Frustration among eleven commuting Pauli strings on four qubits

Each site has a spin ½ with Pauli matrices X, Y, Z, and a string is a product of these. Using the relations among its commuting terms, find the lowest eigenvalue E₀ of
  (a) H = Z₁Z₂ − Z₃Z₄ − X₁X₂Z₃ + Y₁Y₂Z₃ − Y₁Y₂Z₄ − Z₁X₃X₄ − Z₂X₃X₄ − Z₂Y₃Y₄ − X₁Y₂Y₃X₄ − Z₁Z₂Z₃Z₄ − Y₁X₂X₃Y₄
  (b) H = −2Z₁Z₂ − X₃Z₄ − 2X₁X₂X₃ − Y₁Y₂X₃ + 2X₁X₂Z₄ + Y₁Y₂Z₄ − 2Z₁Z₃X₄ + Z₂Y₃Y₄ + Z₂Z₃X₄ − 2Y₁X₂Z₃Y₄ − X₁Y₂Y₃X₄
  (c) H = −3Z₁X₂ − 5X₃X₄ − 3X₁Z₂X₃ − 4Y₁Y₂X₃ − 3Y₁Y₂X₄ − 5Z₁Z₃Z₄ + 4Z₁Y₃Y₄ + 4X₂Z₃Z₄ − 3Y₁Z₂Z₃Y₄ − 2Z₁X₂X₃X₄ − 2X₁Y₂Y₃Z₄

(a) Give each string the sign that H favours: g₁ = −Z₁Z₂, g₂ = Z₃Z₄, g₃ = X₁X₂Z₃, g₄ = −Y₁Y₂Z₃, g₅ = Y₁Y₂Z₄, g₆ = Z₁X₃X₄, g₇ = Z₂X₃X₄, g₈ = Z₂Y₃Y₄, g₉ = X₁Y₂Y₃X₄, g₁₀ = Z₁Z₂Z₃Z₄, g₁₁ = Y₁X₂X₃Y₄. With the projectors uₖ = (1 − gₖ)/2,
  H = −11 + 2u₁ + 2u₂ + 2u₃ + 2u₄ + 2u₅ + 2u₆ + 2u₇ + 2u₈ + 2u₉ + 2u₁₀ + 2u₁₁.

Where a product is −1, at least one factor is −1. Among the frustrated products are
  g₁g₂g₁₀ = (−Z₁Z₂Z₃Z₄)(Z₁Z₂Z₃Z₄) = −1, so u₁ + u₂ + u₁₀ ≥ 1
  g₁g₃g₄ = (Y₁Y₂Z₃)(−Y₁Y₂Z₃) = −1, so u₁ + u₃ + u₄ ≥ 1
  g₂g₇g₈ = (−Z₂Y₃Y₄)(Z₂Y₃Y₄) = −1, so u₂ + u₇ + u₈ ≥ 1
  g₃g₅g₁₀ = (−Z₁Z₂Z₃Z₄)(Z₁Z₂Z₃Z₄) = −1, so u₃ + u₅ + u₁₀ ≥ 1
  g₄g₈g₁₁ = (−Y₁X₂X₃Y₄)(Y₁X₂X₃Y₄) = −1, so u₄ + u₈ + u₁₁ ≥ 1
  g₅g₇g₁₁ = (−Y₁X₂X₃Y₄)(Y₁X₂X₃Y₄) = −1, so u₅ + u₇ + u₁₁ ≥ 1
With weights 1, 1, 1, 1, 1 and 1 they add up to 2u₁ + 2u₂ + 2u₃ + 2u₄ + 2u₅ + 2u₇ + 2u₈ + 2u₁₀ + 2u₁₁ ≥ 6. No coefficient exceeds H's, so E₀ ≥ −11 + 6 = −5.

The strings g₁, g₂, g₃ and g₆ are independent, so some state has g₁ = −1, g₂ = g₃ = g₆ = 1. In it
  g₄ = −g₁g₃ = 1
  g₅ = g₁g₂g₃ = −1
  g₇ = −g₁g₆ = 1
  g₈ = g₁g₂g₆ = −1
  g₉ = −g₁g₃g₆ = 1
  g₁₀ = −g₁g₂ = 1
  g₁₁ = g₂g₃g₆ = 1
It pays for g₁, g₅ and g₈, and has energy −11 + 2 + 2 + 2 = −5. The bounds meet, so E₀ = −5.

(b) Let g₁ = Z₁Z₂, g₂ = X₃Z₄, g₃ = X₁X₂X₃, g₄ = Y₁Y₂X₃, g₅ = −X₁X₂Z₄, g₆ = −Y₁Y₂Z₄, g₇ = Z₁Z₃X₄, g₈ = −Z₂Y₃Y₄, g₉ = −Z₂Z₃X₄, g₁₀ = Y₁X₂Z₃Y₄, g₁₁ = X₁Y₂Y₃X₄. Then
  H = −16 + 4u₁ + 2u₂ + 4u₃ + 2u₄ + 4u₅ + 2u₆ + 4u₇ + 2u₈ + 2u₉ + 4u₁₀ + 2u₁₁.

Among the frustrated products are
  g₁g₃g₄ = (−Y₁Y₂X₃)(Y₁Y₂X₃) = −1, so u₁ + u₃ + u₄ ≥ 1
  g₁g₇g₉ = (Z₂Z₃X₄)(−Z₂Z₃X₄) = −1, so u₁ + u₇ + u₉ ≥ 1
  g₂g₃g₅ = (X₁X₂Z₄)(−X₁X₂Z₄) = −1, so u₂ + u₃ + u₅ ≥ 1
  g₂g₄g₆ = (Y₁Y₂Z₄)(−Y₁Y₂Z₄) = −1, so u₂ + u₄ + u₆ ≥ 1
  g₅g₇g₁₀ = (−Y₁X₂Z₃Y₄)(Y₁X₂Z₃Y₄) = −1, so u₅ + u₇ + u₁₀ ≥ 1
  g₅g₈g₁₁ = (−X₁Y₂Y₃X₄)(X₁Y₂Y₃X₄) = −1, so u₅ + u₈ + u₁₁ ≥ 1
  g₆g₉g₁₀ = (−Y₁X₂Z₃Y₄)(Y₁X₂Z₃Y₄) = −1, so u₆ + u₉ + u₁₀ ≥ 1
  g₁g₃g₇g₁₁ = (−Y₁Y₂X₃)(Z₁Z₃X₄)(X₁Y₂Y₃X₄) = (−X₁Y₂Y₃X₄)(X₁Y₂Y₃X₄) = −1, so u₁ + u₃ + u₇ + u₁₁ ≥ 1
  g₁g₃g₈g₁₀ = (−Y₁Y₂X₃)(−Z₂Y₃Y₄)(Y₁X₂Z₃Y₄) = (−Y₁X₂Z₃Y₄)(Y₁X₂Z₃Y₄) = −1, so u₁ + u₃ + u₈ + u₁₀ ≥ 1
With weights 1, 1, 1, 1, 2, 1, 1, 1 and 1 they add up to 4u₁ + 2u₂ + 4u₃ + 2u₄ + 4u₅ + 2u₆ + 4u₇ + 2u₈ + 2u₉ + 4u₁₀ + 2u₁₁ ≥ 10, so E₀ ≥ −16 + 10 = −6.

The strings g₁, g₂, g₃ and g₇ are independent, so some state has g₁ = −1, g₂ = g₃ = g₇ = 1. In it
  g₄ = −g₁g₃ = 1
  g₅ = −g₂g₃ = −1
  g₆ = g₁g₂g₃ = −1
  g₈ = −g₁g₂g₇ = 1
  g₉ = −g₁g₇ = 1
  g₁₀ = g₂g₃g₇ = 1
  g₁₁ = −g₁g₃g₇ = 1
It pays for g₁, g₅ and g₆, and has energy −16 + 4 + 4 + 2 = −6. The bounds meet, so E₀ = −6.

(c) Let g₁ = Z₁X₂, g₂ = X₃X₄, g₃ = X₁Z₂X₃, g₄ = Y₁Y₂X₃, g₅ = Y₁Y₂X₄, g₆ = Z₁Z₃Z₄, g₇ = −Z₁Y₃Y₄, g₈ = −X₂Z₃Z₄, g₉ = Y₁Z₂Z₃Y₄, g₁₀ = Z₁X₂X₃X₄, g₁₁ = X₁Y₂Y₃Z₄. Then
  H = −38 + 6u₁ + 10u₂ + 6u₃ + 8u₄ + 6u₅ + 10u₆ + 8u₇ + 8u₈ + 6u₉ + 4u₁₀ + 4u₁₁.

Among the frustrated products are
  g₁g₆g₈ = (X₂Z₃Z₄)(−X₂Z₃Z₄) = −1, so u₁ + u₆ + u₈ ≥ 1
  g₃g₇g₉ = (−Y₁Z₂Z₃Y₄)(Y₁Z₂Z₃Y₄) = −1, so u₃ + u₇ + u₉ ≥ 1
  g₇g₈g₁₀ = (−Z₁X₂X₃X₄)(Z₁X₂X₃X₄) = −1, so u₇ + u₈ + u₁₀ ≥ 1
With weights 6, 6 and 2 they add up to 6u₁ + 6u₃ + 6u₆ + 8u₇ + 8u₈ + 6u₉ + 2u₁₀ ≥ 14, so E₀ ≥ −38 + 14 = −24.

The strings g₁, g₂, g₃ and g₆ are independent, so some state has g₁ = g₂ = g₃ = g₆ = 1. In it
  g₄ = g₁g₃ = 1
  g₅ = g₁g₂g₃ = 1
  g₇ = g₂g₆ = 1
  g₈ = −g₁g₆ = −1
  g₉ = −g₂g₃g₆ = −1
  g₁₀ = g₁g₂ = 1
  g₁₁ = g₁g₃g₆ = 1
It pays for g₈ and g₉, and has energy −38 + 8 + 6 = −24. The bounds meet, so E₀ = −24.